Temple and Schur bounds for Fe₄ as a sulfide-bridged cubane

Sites 1, 2, 3 are Fe³⁺ (s = 5/2); site 4 is Fe²⁺ (s = 2). H = Σ J Sᵢ·Sⱼ over 6 bonds (model values, cm⁻¹):
J = 400 on 1–2, 1–3
J = 300 on 2–3
J = 150 on 2–4, 3–4
J = 120 on 1–4
Bound E(S), the lowest energy of total spin S, and find the ground state's spin.

Bounds are rounded outwards (lower ones down, upper ones up), and the terms of Schur's sum are rounded up. Errors and differences come from the printed numbers.

With S(…) summing spins, H is H₀ = 300 S₂·S₃ + 400 S₁·S(2,3) + 150 S(1,2,3)·S₄ plus V = −30 S₁·S₄. If S(2,3) and S(1,2,3) have spins a and b, H₀ has Kambe's levels ε = −50 a(a+1) + 125 b(b+1) + 75 S(S+1) − 4825. Also −30 S₁·S₄ ≥ −30×(5/2)×2 = −150.

By Weyl, a sector's nth level is at least its nth ε − 150; ρ is this bound for n = 2. Its first Kambe state has ⟨H⟩ = η ≥ E, where each bond of V adds J × projection factors × the dot product of the groups it joins. V's squared elements w to other states follow from 6j symbols, and only nonzero ones are listed. Temple gives E ≥ η − Σw/(ρ − η) if η < ρ. The Schur complement gives E ≥ L if L < ρ and Σ w/(ε − 150 − L) ≤ η − L.

S = 1/2, 10 multiplets: (a, b) = (4, 3/2) at ε = −5300, (5, 5/2) at −5175, (3, 3/2) at −4900, (4, 5/2) at −4675, …
  η = −5300 − 30×(−1)×(−9/2) = −5435, and ρ = −5325.
  To (4, 5/2) at −4675: w = 30²×2 = 1800
  Temple: E ≥ −5435 − 1800/110 ≥ −5451.37, worse than Weyl's −5450.
  Schur: L = −5437.94 works, as 1800/612.94 ≤ 2.937 ≤ 2.94.

S = 3/2, 17 multiplets: (a, b) = (4, 3/2) at ε = −5075, (3, 1/2) at −5050, (5, 5/2) at −4950, (2, 1/2) at −4750, …
  η = −5075 − 30×(−1)×(−3) = −5165, and ρ = −5200.
  To (4, 5/2) at −4450: w = 30²×7 = 6300
  Temple fails, as η ≥ ρ.
  Schur: L = −5200.01 works, as 6300/600.01 ≤ 10.5 ≤ 35.01. Only L < ρ stops L from rising, although V doesn't couple the first state to the second.

Diagonalization certifies −5437.45749 ≤ E(1/2) ≤ −5437.45748. Errors from that upper end, relative to η − E ≈ −5435 + 5437.45748 = 2.45748, with Schur and Ritz keeping the lowest Kambe states exactly:
  Weyl: ≥ −5450 (510%)
  Temple: ≥ −5451.37 (566%)
  1 to 3 states: ≥ −5437.94 (20%), ≤ −5435 (100%)
  5 states: ≥ −5437.45749 (<0.01%), ≤ −5437.45748 (<0.01%)
Second-order perturbation theory, −5435 − 1800/625 ≈ −5437.88, is too low by 17% of η − E.

For other spins Weyl gives E(5/2) ≥ −4850 from (4, 3/2), E(7/2) ≥ −4325 from (4, 3/2), E(9/2) ≥ −3525 from (5, 5/2), and no less for the rest. So S = 1/2 is lowest, by between −5200.01 + 5437.45748 = 237.44748 and −5165 + 5437.45749 = 272.45749 cm⁻¹.